Is there a bond in the 2pπ state of BH⁵⁺?

An electron in ℝ³ has H = −½Δ − 5/r_A − 1/r_B in atomic units, with A and B fixed R apart. In ξ = (r_A+r_B)/R and η = (r_B−r_A)/R, the level that becomes 2p in the united atom, 2pπ, has axial angular momentum m = 1, no node in ξ and no node in η. With its energy E(R), does W = E + 5/R have a well, or dip under its limit at infinite R?

Bounds are rounded outwards (lower ones down, upper ones up), with R²E rounded down, distances after "good to" up and chords' coefficients to the nearest. The percentage and the limit on t come from the printed numbers, and are rounded down.

At large R, 2pπ becomes A's n = 2 parabolic state with n₁ = 0, n₂ = 0, at −25/8. There W ≈ −25/8 + 4/R + 6/(25R³) (uncertified), which repels at long range through the charges 1 and 4 of the fragments.

With E = −2p²/R², 2r_Ar_B(H−E) is the sum of X = −∂(ξ²−1)∂ + 1/(ξ²−1) + p²(ξ²−1) − 6Rξ on ξ > 1 and Y = −∂(1−η²)∂ + 1/(1−η²) + p²(1−η²) − 4Rη on |η| < 1. X's lowest eigenvalue α and Y's lowest β grow with p and cancel at the level, so 2pπ lies above a trial energy exactly when α + β > 0 there. On Laguerre and Legendre series, X and Y are diagonal plus a sum of squares. Dropping the squares beyond a cut gives exact floors under α and β, and zeroing the coefficients beyond it gives ceilings. At R = 15, cuts at N Laguerre and L Legendre terms give:
N | L | W ≥ | W ≤ | above −25/8?
2 | 6 | −7.604 | −2.114 | undecided
2 | 8 | −5.274 | −2.562 | undecided
2 | 10 | −3.502 | −2.778 | undecided
2 | 12 | −2.940 | −2.844 | yes
2 | 14 | −2.866 | −2.856 | yes
2 | 16 | −2.859 | −2.858 | yes

By the virial theorem the product RE falls as R grows, with slope −⟨−½Δ⟩. So a floor under E at R keeps W ≥ −25/8 inwards as far as (RE + 5)/(−25/8). From R = 15:
E(15) ≥ −3.2, so RW ≥ 15×(−3.2) + 5 = −43, good to 13.8.
E(13.8) ≥ −3.2, so RW ≥ 13.8×(−3.2) + 5 = −39.16, good to 12.6.
E(12.6) ≥ −3.21, so RW ≥ 12.6×(−3.21) + 5 = −35.446, good to 11.4.
E(11.4) ≥ −3.22, so RW ≥ 11.4×(−3.22) + 5 = −31.708, good to 10.2.
E(10.2) ≥ −3.23, so RW ≥ 10.2×(−3.23) + 5 = −27.946, good to 9.
E(9) ≥ −3.24, so RW ≥ 9×(−3.24) + 5 = −24.16, good to 7.8.
E(7.8) ≥ −3.26, so RW ≥ 7.8×(−3.26) + 5 = −20.428, good to 6.6.
E(6.6) ≥ −3.28, so RW ≥ 6.6×(−3.28) + 5 = −16.648, good to 5.4.
E(5.4) ≥ −3.31, so RW ≥ 5.4×(−3.31) + 5 = −12.874, good to 4.2.
E(4.2) ≥ −3.37, so RW ≥ 4.2×(−3.37) + 5 = −9.154, good to 3.
E(3) ≥ −3.46, so RW ≥ 3×(−3.46) + 5 = −5.38, good to 1.8.
E(1.8) ≥ −3.65, so RW ≥ 1.8×(−3.65) + 5 = −1.57, good to 0.6.
E(0.6) ≥ −4.19, so RW ≥ 0.6×(−4.19) + 5 = 2.486, which isn't negative.
These 13 steps (90 ms) prove W ≥ −25/8 for all R ≤ 15. They exclude neither a well above −25/8 nor one beyond 15. The 4/R alone would allow steps of 4/(25/8) ≈ 1.28; the first is 1.2, and the shortest but the last 1.2.

As the lowest level of its symmetry, 2pπ also has a concave R²E, since in lengths scaled by R it is the minimum of expectation values that are linear in R. So its chords are floors, and 5 of them (with coefficients shown rounded) do the same work:
0 to 1: R²E from 0 to −3.95, so W ≥ 1.05/R ≥ 1.0500
1 to 2: R²E from −3.95 to −14.41, so W ≥ 6.51/R² − 5.46/R ≥ −1.1025
2 to 5: R²E from −14.41 to −83.09, so W ≥ 31.3767/R² − 17.8933/R ≥ −2.5511
5 to 10: R²E from −83.09 to −322.48, so W ≥ 156.3/R² − 42.878/R ≥ −2.9407
10 to 15: R²E from −322.48 to −718.11, so W ≥ 468.78/R² − 74.126/R ≥ −2.9303

At R = 15, E ≤ −3.1915 lies at least 0.0665 under −25/8, which is at least 19.9% of the repulsion 5/15. Multiplying both charges by t and dividing R by t multiplies E by t² and the repulsion by t³, so 2pπ would dip under its limit for t < 0.199.